Ising model on the honeycomb lattice, with J₁, J₂, J₃, J₄ and J₇

The infinite honeycomb lattice consists of the integer points (x, y) with x − y not divisible by 3, with metric R² = x² + xy + y². Each site has a spin σ = ±1, and H = Σ J σᵢσⱼ, counting each pair once, with couplings labelled by symmetry class.

class | R² | example | pairs per site
1 | 1 | (1,0) to (0,1) | 3/2
2 | 3 | (2,0) to (0,1) | 3
3 | 4 | (−1,0) to (1,0) | 3/2
4 | 7 | (−2,0) to (0,1) | 3
7 | 13 | (4,0) to (0,1) | 3

Bound the ground-state energy per site, E₀, for (J₁, J₂, J₃, J₄, J₇) = (3, 1, 1, −1, −1), (−3, 1, 2, 1, 1), (−8, 2, −2, 1, 1) and (3, 1, −1, −1, −1).

With spatial averages C = ⟨σᵢσⱼ⟩, the energy per site is E = (3/2)J₁C₁ + 3J₂C₂ + (3/2)J₃C₃ + 3J₄C₄ + 3J₇C₇. An inequality that holds in every state of a small cluster can be averaged over all the cluster's symmetry images. That makes it a linear constraint on these moments in any configuration, periodic or not. Below, a, b, c, … are the values on a cluster's sites, in order, and brackets give the classes of their pairs. Each step adds a constraint that the last optimum violates, and minimizes E again. The steps were picked from a wider search, with the final certificate known.

For (3, 1, 1, −1, −1), E = (9/2)C₁ + 3C₂ + (3/2)C₃ − 3C₄ − 3C₇. Term by term, E ≥ −15 at the moments (C₁, C₂, C₃, C₄, C₇) = (−1, −1, −1, 1, 1).
On the triangle a (1,0), b (2,0), c (0,1) [ab, ac in class 1; bc in 2], ⟨(a+b+c)²⟩ = 3 + 4C₁ + 2C₂ ≥ 1, as the sum is odd, so L₁ = 1 + 2C₁ + C₂ ≥ 0. It was −2 at the last optimum; now linear programming gives E ≥ −21/2 at (0, −1, −1, 1, 1).
On the triangle a (1,0), b (3,1), c (0,2) [ac in 2; ab, bc in 4], (a−b+c)² ≥ 1 gives L₂ = 1 + C₂ − 2C₄ ≥ 0. It was −2; now E ≥ −9 at (−1, 1, −1, 1, 1).
On (−1,0), (1,0), (0,2) [bc in 2; ab in 3; ac in 4], (a+b−c)² ≥ 1 gives L₃ = 1 − C₂ + C₃ − C₄ ≥ 0. It was −2; now E ≥ −8 at (−1/3, −1/3, −1, 1/3, 1).
On (1,−1), (4,0), (0,1) [ac in 2; ab, bc in 7], (a−b+c)² ≥ 1 gives L₄ = 1 + C₂ − 2C₇ ≥ 0. It was −4/3; now E ≥ −6 at (−1, 1, 1, 1, 1).
On (1,−1), (4,0), (0,2) [ac in 4; bc in a further class 6, with R² = 12; ab in 7], (b+c−a)² ≥ 1 gives 1 − C₄ − C₇ + C₆ ≥ 0. On a (1,0), b (2,0), c (2,1), d (−2,2), e (0,4) [ab, bc in 1; ac in 2; ad, ce in 4; bd, be, de in 6; ae, cd in 7], ⟨(a+b+c−d−e)²⟩ = 5 + 4C₁ + 2C₂ − 4C₄ − 4C₇ − 2C₆ ≥ 1, so 2 + 2C₁ + C₂ − 2C₄ − 2C₇ − C₆ ≥ 0. Adding these two cancels C₆ and leaves L₅ = 3 + 2C₁ + C₂ − 3C₄ − 3C₇ ≥ 0. It was −4, but (−1/3, −1/3, −1, 1/3, 1/3) still reaches −6.
On a (1,0), b (2,0), c (0,1), d (2,1), e (0,2) [ab, ac, bd, ce in 1; ad, ae, bc, de in 2; be, cd in 3], ⟨(a+b+c+d+e)²⟩ = 5 + 8C₁ + 8C₂ + 4C₃ ≥ 1, so L₆ = 1 + 2C₁ + 2C₂ + C₃ ≥ 0. It was −4/3; now E ≥ −14/3 at (−7/9, 5/9, −5/9, −1/9, 7/9).
On a (1,0), b (2,0), c (−1,1), d (0,2), e (1,2) [ab, de in 1; ac, ad, be, cd in 2; ae, bd in 3; bc, ce in 4], ⟨(a+b−c+d+e)²⟩ = 5 + 4C₁ + 4C₃ − 4C₄ ≥ 1, so L₇ = 1 + C₁ + C₃ − C₄ ≥ 0. It was −2/9; now E ≥ −9/2 at (−2/3, 1/3, −1/3, 0, 2/3).
On a (1,−3), b (−1,0), c (1,0), d (2,0), e (0,1) [cd, ce in 1; be, de in 2; bc in 3; ab in 4; ac, bd in a further class 5, with R² = 9; ad, ae in 7], ⟨(b+c+d+e−a)²⟩ = 5 + 4C₁ + 4C₂ + 2C₃ − 2C₄ − 4C₇ ≥ 1, so L₈ = 2 + 2C₁ + 2C₂ + C₃ − C₄ − 2C₇ ≥ 0. It was −1/3; now E ≥ −13/3 at (−5/9, 1/9, −1/9, 1/3, 1/3).
The certificate is E + 13/3 = (1/3)L₁ + (2/3)L₅ + (1/2)L₆ + (1/2)L₇ + (1/2)L₈, in which no term is negative. From above, a search of periodic cells suggests σ = −1 only at (0,−1), (2,0), (−1,1), (0,1), (1,2), (1,3), with periods (3,−3), (3,3) (12-site cell). Per cell 14 of 18, 16 of 36, 10 of 18, 12 of 36 and 12 of 36 pairs are antiparallel, which matches the optimum, so E₀ = −13/3.
Relative to the ordering energy (a uniformly random configuration’s energy minus this one’s), 13/3, the gap went 246%, 142%, 108%, 85%, 38%, 38%, 7.7%, 3.8%, 0, and dropping one constraint reopens it to 3.8% (L₁), 38% (L₅), 1.5% (L₆), 3.8% (L₇) or 3.8% (L₈). For general couplings the multipliers are (4J₁ − 7J₂ − J₃ + 6J₄ − 3J₇)/3 on L₁, (4J₂ + 3J₇ − J₁ − 2J₃ − 6J₄)/3 on L₅, (8J₂ + 6J₇ − 2J₁ − J₃ − 6J₄)/2 on L₆, (J₁ − 4J₂ + 2J₃)/2 on L₇ and (J₁ − 4J₂ + 2J₃ + 6J₄ − 6J₇)/2 on L₈. Varying J₃ alone, the proof holds for 1/2 ≤ J₃ ≤ 2. Above 2 the structure is beaten by σ = −1 only where x − y ≡ 1, 2 mod 6 (4-site cell), with moments (1/3, −1/3, −1, 1/3, 1/3).

For (−3, 1, 2, 1, 1), E = −(9/2)C₁ + 3C₂ + 3C₃ + 3C₄ + 3C₇. With L₁ to L₈, E ≥ −33/2 at (1, −1, −1, −1, −1).
On (−1,0), (1,0), (2,1) [bc in 2; ab in 3; ac in 7], (a+b+c)² ≥ 1 gives L₉ = 1 + C₂ + C₃ + C₇ ≥ 0. It was −2; now E ≥ −21/2 at (1, −1, 0, −1, 0).
On the sites of L₁, (b+c−a)² ≥ 1 gives L₁₀ = 1 − 2C₁ + C₂ ≥ 0. It was −2, but (1, 1, −1, −1, −1) still reaches −21/2.
On (−1,0), (1,0), (0,1) [bc in 1; ac in 2; ab in 3], (a+b−c)² ≥ 1 gives L₁₁ = 1 − C₁ − C₂ + C₃ ≥ 0. It was −2; now E ≥ −87/10 at (3/5, 1/5, −1/5, −1, −1).
On the sites of L₂, (a+b+c)² ≥ 1 gives L₁₂ = 1 + C₂ + 2C₄ ≥ 0. It was −4/5; now E ≥ −15/2 at (3/5, 1/5, −1/5, −3/5, −1).
On the sites of L₄, (a+b+c)² ≥ 1 gives L₁₃ = 1 + C₂ + 2C₇ ≥ 0. It was −4/5; now E ≥ −27/4 at (1/2, 0, −1/2, −1/2, −1/2).
On a (0,−1), b (−1,0), c (1,0), d (−3,1), e (0,1), f (0,2), add these lines, whose means follow the arrows:
  −(ab + ce + ef) → −3C₁
  cf − (ac + be) → −C₂
  ae + bc → 2C₃
  ad + bf → 2C₄
  df → C₇
Over 2⁶ states the least sum is −3, so L₁₄ = 3 − 3C₁ − C₂ + 2C₃ + 2C₄ + C₇ ≥ 0. It was −1; now E ≥ −6 at (2/5, −1/5, −2/5, −2/5, −2/5).
On (0,1), (3,1), (0,4) [all pairs in class 5], (a+b+c)² ≥ 1 gives 1 + 3C₅ ≥ 0. On a (1,−1), b (1,0), c (2,0), d (4,0), e (0,1) [ab, bc, be in 1; ac, ae, ce in 2; cd in 3; bd in 5; ad, de in 7], ⟨(a−b+c+d+e)²⟩ = 5 − 6C₁ + 6C₂ + 2C₃ + 4C₇ − 2C₅ ≥ 1, so 2 − 3C₁ + 3C₂ + C₃ + 2C₇ − C₅ ≥ 0. Adding these two with weights 1 and 3 cancels C₅ and leaves L₁₅ = 7 − 9C₁ + 9C₂ + 3C₃ + 6C₇ ≥ 0. It was −2; now E ≥ −11/2 at (1/3, −1/3, −1, −1/3, 1/3).
On a (1,−1), b (3,−1), c (−1,0), d (2,0), e (0,1), f (2,1), g (0,2), add:
  −(bd + df + eg) → −3C₁
  2bf + ac − de → 2C₂
  ab + dg + ef → 3C₃
  af + ag + be + cg → 4C₄
  bc + cf → 2C₇
Over 2⁷ states the least sum is −4, so L₁₆ = 4 − 3C₁ + 2C₂ + 3C₃ + 4C₄ + 2C₇ ≥ 0. It was −4/3; now E ≥ −29/6 at (5/9, 1/9, 1/9, −4/9, −5/9).
The certificate is E + 29/6 = (1/8)L₁₃ + (1/4)L₁₄ + (5/24)L₁₅ + (5/8)L₁₆. Take σ = −1 only at (0,−1), (1,−1), (−1,0), (1,0), (2,0), (−1,1), (0,1), (3,1), (1,5), with periods (3,3), (−3,6) (18-site 3×3 cell). Per cell 9 of 27, 24 of 54, 21 of 27, 30 of 54 and 42 of 54 pairs are antiparallel, and the moments are (1/3, 1/9, −5/9, −1/9, −5/9), so E₀ = −29/6.
Relative to the ordering energy, 29/6, the gap went 241%, 117%, 117%, 80%, 55%, 40%, 24%, 14%, 0, and dropping one constraint reopens it to 2.0% (L₁₃), 3.4% (L₁₄), 8.6% (L₁₅) or 14% (L₁₆). The simpler choice of σ = −1 only where x − y ≡ 1, 2, 4, 5 mod 12 (8-site cell) has moments (2/3, 1/3, 0, 0, −2/3), so the certificate's nonzero term is L₁₆ = 4/3, and it lies (5/8)·(4/3) = 5/6 above the lower bound.

For (−8, 2, −2, 1, 1), E = −12C₁ + 6C₂ − 3C₃ + 3C₄ + 3C₇. With L₁ to L₁₆, E ≥ −27/2 at (3/4, 1/2, 1, −3/4, −3/4).
On (0,−1), (1,0), (2,0) [bc in 1; ab in 2; ac in 4], (a−b+c)² ≥ 1 gives L₁₇ = 1 − C₁ − C₂ + C₄ ≥ 0. It was −1; now E ≥ −12 at (1/2, 0, 1, −1/2, −1/2).
On the sites of L₈, ⟨(a+b−c+d+e)²⟩ = 5 − 4C₁ + 4C₂ − 2C₃ + 2C₄ + 4C₇ ≥ 1, so L₁₈ = 2 − 2C₁ + 2C₂ − C₃ + C₄ + 2C₇ ≥ 0. It was −3/2; now E ≥ −39/4 at (1/2, 0, 1, −1/2, 1/4).
On the sites of L₆, ⟨(a−b−c+d+e)²⟩ = 5 − 8C₁ + 8C₂ − 4C₃ ≥ 1, so L₁₉ = 1 − 2C₁ + 2C₂ − C₃ ≥ 0. It was −1; now E ≥ −9 at (1, 1, 1, 1, −1).
On a (0,−1), b (1,0), c (2,0), d (2,1), e (1,2) [bc, cd, de in 1; ab, bd, ce in 2; be in 3; ac in 4; ad in 6; ae in 7], ⟨(a−b+c−d+e)²⟩ = 5 − 6C₁ + 2C₂ − 2C₃ + 2C₄ + 2C₇ − 2C₆ ≥ 1, so 2 − 3C₁ + C₂ − C₃ + C₄ + C₇ − C₆ ≥ 0. On a (3,−2), b (−1,0), c (1,0), d (2,1), e (0,2) [cd, ce, de in 2; ac, bc in 3; ad, be in 4; ab in 6; ae, bd in 7], ⟨(a+b−c+d+e)²⟩ = 5 − 2C₂ − 4C₃ + 4C₄ + 4C₇ + 2C₆ ≥ 1, so 2 − C₂ − 2C₃ + 2C₄ + 2C₇ + C₆ ≥ 0. Adding these two cancels C₆ and leaves L₂₀ = 4 − 3C₁ − 3C₃ + 3C₄ + 3C₇ ≥ 0. It was −2; now E ≥ −25/3 at (5/9, 1/9, 1/9, −1/3, −1/3).
The certificate is E + 25/3 = 3L₁₀ + L₁₇ + L₁₈ + L₁₉ + (1/3)L₂₀. Take σ = −1 only where x + y ≡ 0, 1, 2 mod 6 (12-site cell). Per cell 4 of 18, 16 of 36, 8 of 18, 24 of 36 and 24 of 36 pairs are antiparallel, which matches the optimum, so E₀ = −25/3.
Relative to the ordering energy, 25/3, the gap went 62%, 44%, 17%, 8.0%, 0, and dropping one constraint reopens it to 8.0% (L₁₀), 1.1% (L₁₇), 2.0% (L₁₈), 8.0% (L₁₉) or 8.0% (L₂₀). For general couplings the multipliers are (6J₇ − 3J₁ − 6J₂ − 12J₄)/2 on L₁₀, (J₁ + 4J₂ + 2J₃ + 12J₄ − 6J₇)/2 on L₁₇, (J₁ + 4J₂ + 2J₃ + 6J₄)/2 on L₁₈, (J₁ + 4J₂ − J₃ + 6J₄ − 6J₇)/2 on L₁₉ and (3J₇ − J₁ − 4J₂ − 2J₃ − 6J₄)/3 on L₂₀. Varying J₃ alone, the proof holds for −3 ≤ J₃ ≤ −3/2.

For (3, 1, −1, −1, −1), E = (9/2)C₁ + 3C₂ − (3/2)C₃ − 3C₄ − 3C₇. With L₁ to L₂₀, E ≥ −6 at (−1/3, −1/3, 1, 1/3, 1/3).
On a (1,−3), b (2,−2), c (3,−2), d (0,−1), e (1,−1), f (3,−1), g (−1,0), k (1,0), l (2,0), m (4,0), o (−1,1), p (0,1), r (2,1), s (0,2), t (1,2), u (−2,3), add:
  2(bc + cf + dg + ek + go + kl + kp + rt + st) + be + de + fl + lr + op + ps → 24C₁
  2(bf + do + rs) + bk + dk + el + ep + fk + ko + kr + ks + lp → 15C₂
  −2(ck + gk + kt) → −6C₃
  −(ac + ag + cm + gu + mt + tu) − 2(bg + cd + cr + ft + gs + ot) → −18C₄
  −(al + ap + em + eu + lu + mp) − 2(bt + co + cs + dt + fg + gr) → −18C₇
Over 2¹⁶ states the least sum is −23, so L₂₁ = 23 + 24C₁ + 15C₂ − 6C₃ − 18C₄ − 18C₇ ≥ 0. It was −8; now E ≥ −14/3 at (−1/3, −1/3, 1, 1/3, −1/9).
On a (1,−1), b (1,0), c (2,0), d (−1,1), e (0,2) [ab, bc in 1; ac, bd, be, de in 2; ad, ce in 3; ae, cd in 4], ⟨(a+b+c−d−e)²⟩ = 5 + 4C₁ − 4C₃ − 4C₄ ≥ 1, so L₂₂ = 1 + C₁ − C₃ − C₄ ≥ 0. It was −2/3; now E ≥ −59/13 at (−11/39, −17/39, 9/13, 1/39, 11/39).
On (0,1), (3,1), (0,4) [all pairs in class 5], (a+b+c)² ≥ 1 gives 1 + 3C₅ ≥ 0. On a (1,−1), b (1,0), c (2,0), d (4,0), e (0,1) [ab, bc, be in 1; ac, ae, ce in 2; cd in 3; bd in 5; ad, de in 7], ⟨(a+b+c−d+e)²⟩ = 5 + 6C₁ + 6C₂ − 2C₃ − 4C₇ − 2C₅ ≥ 1, so 2 + 3C₁ + 3C₂ − C₃ − 2C₇ − C₅ ≥ 0. Adding these two with weights 1 and 3 cancels C₅ and leaves L₂₃ = 7 + 9C₁ + 9C₂ − 3C₃ − 6C₇ ≥ 0. It was −42/13; now E ≥ −64/15 at (−17/45, −11/45, 11/45, 17/45, 1/9).
On a (1,−1), b (−1,0), c (1,0), d (2,0), e (0,1), f (0,2), g (−2,3), add:
  ac + cd + ce → 3C₁
  2ad + ab + ae + de + fg → 6C₂
  −(df + eg) → −2C₃
  −(af + bf + bg) → −3C₄
  −2(ag + dg) → −4C₇
  bd − cg → 0, in class 5
Over 2⁷ states the least sum is −4, so L₂₄ = 4 + 3C₁ + 6C₂ − 2C₃ − 3C₄ − 4C₇ ≥ 0. It was −2/3; now E ≥ −38/9 at (−13/27, −1/27, 7/27, 7/27, 7/27).
The certificate is E + 38/9 = (1/10)L₁ + (2/15)L₂₁ + (2/5)L₂₂ + (1/18)L₂₃ + (1/15)L₂₄. Take σ = +1 only at (0,−1), (2,0), (0,1), (3,1), (5,1), (0,2), (1,3), (1,5), with periods (3,3), (−3,6) (18-site 3×3 cell). Per cell 20 of 27, 28 of 54, 10 of 27, 20 of 54 and 20 of 54 pairs are antiparallel, which matches the optimum, so E₀ = −38/9.
Relative to the ordering energy, 38/9, the gap went 42%, 11%, 7.5%, 1.1%, 0, and dropping one constraint reopens it to 0.26% (L₁), 6.0% (L₂₁), 8.4% (L₂₂), 2.6% (L₂₃) or 1.1% (L₂₄). As C₄ = 7/27 − (4/15)L₁ − (1/45)L₂₁ − (1/15)L₂₂ + (5/27)L₂₃ − (8/45)L₂₄, any configuration within ε of E₀ has 7/27 − (8/3)ε ≤ C₄ ≤ 7/27 + (10/3)ε.

The searches whose results were kept took 1 s.